Frustrating spins 1/2 on a polyhedron of 6 triangles and 2 pentagons

All 8 sites have spin s = 1/2. H = Σ J Sᵢ·Sⱼ over 14 bonds:
J = 3 on 4–8, 6–8
J = 1 on 1–7, 2–3, 3–4, 5–8, 6–7
J = x on 1–2, 1–6, 2–4, 3–8, 4–5, 5–6, 7–8
As x rises from 0, bound the first point x* at which the ground state's total spin changes.

Bounds are rounded outwards (lower ones down, upper ones up), and the intercepts and slopes of the states' lines are rounded up. Percentages come from the printed bounds.

Write H = A + xB. For x ≤ 0, Lieb–Mattis applies to the sublattices {1,2,4,5,6} and {3,7,8}, of spins 5×1/2 = 5/2 and 3×1/2 = 3/2, so S = 1. Let E be the lowest energy with S = 1, and F that of the other 4 sectors. Certified diagonalization (<0.1 s) gives, at x = 0:
S | multiplets | energy ≥ | slope ⟨B⟩ ≤
0 | 14 | −4.593 | 0.196
1 | 28 | −4.894 | 1.065
2 | 20 | −3.731 | 1.146
3 | 7 | −2.308 | 0.912
4 | 1 | 2.749 | 1.751

Split B into solvable pieces, with S(…) summing spins:
  0.5 S₁·S(2,6) ≥ −0.5×(1/2)×(1 + 1) = −0.5; likewise S₂·S(1,4)
  0.5 S₄·S(2,5) ≥ −0.5×(1/2)×(1 + 1) = −0.5; likewise S₆·S(1,5)
  0.5 S₅·S(4,6) ≥ −0.5×(1/2)×(1 + 1) = −0.5
  S₈·S(3,7) ≥ −(1/2)×(1 + 1) = −1
Pairs in several pieces get their full J: 2×0.5 = 1 on 1–2, 1–6, 4–5 (and pairs equivalent by symmetry). So B ≥ −2×0.5 − 2×0.5 − 0.5 − 1 = −3.5. By Weyl, F ≥ −4.593 − 3.5x while E's state at x = 0 gives E ≤ −4.893 + 1.065x, so x* ≥ 0.3/4.565 ≥ 0.0657.

E and F are concave, so they lie above their chords and below their states' lines ⟨A⟩ + x⟨B⟩. The spin holds while one of E's lines is under F's chords, and has changed once one of F's lines is under E's chords. A coarse scan first finds the spin changed at x = 0.5, so start there.
x = 0.5: E ≥ −4.497 with line −4.732 + 0.472x, and F ≥ −4.804 (S = 0) with line −4.312 − 0.982x.
  −4.893 + 1.065x minus F's chord is −0.3 at 0 and 0.4435 at 0.5, so x* ≥ 0.5×0.3/0.7435 ≥ 0.20.
  −4.312 − 0.982x minus E's chord is 0.582 at 0 and −0.306 at 0.5, so x* ≤ 0.5×0.582/0.888 ≤ 0.33.
x = 0.3: E ≥ −4.62 with line −4.842 + 0.746x, and F ≥ −4.646 (S = 0) with line −4.474 − 0.57x.
  −4.842 + 0.746x minus F's chord is −0.249 at 0 and 0.0278 at 0.3, so x* ≥ 0.3×0.249/0.2768 ≥ 0.269.
  −4.474 − 0.57x minus E's chord is 0.42 at 0 and −0.025 at 0.3, so x* ≤ 0.3×0.42/0.445 ≤ 0.284.
x = 0.28: E ≥ −4.6343 with line −4.8498 + 0.7702x, and F ≥ −4.635 (S = 0) with line −4.4892 − 0.5201x.
  −4.8498 + 0.7702x minus F's chord is −0.2568 at 0 and 0.000856 at 0.28, so x* ≥ 0.28×0.2568/0.257656 ≥ 0.2790.
  −4.4892 − 0.5201x minus E's chord is 0.4048 at 0 and −0.000528 at 0.28, so x* ≤ 0.28×0.4048/0.405328 ≤ 0.2797.

So 0.2790 ≤ x* ≤ 0.2797. The width is 0.25% of the lower end, and Weyl's bound reached 24% of that end. To first order in x, S = 0 would cross at (−4.593 + 4.894)/(1.065 − 0.196) ≈ 0.346. Classical spins start to cant near 0.138. Further diagonalization finds a ground state with S = 0 at x = 0.281, 0.5, 1, 1.5, 2, 3, 5 and 10.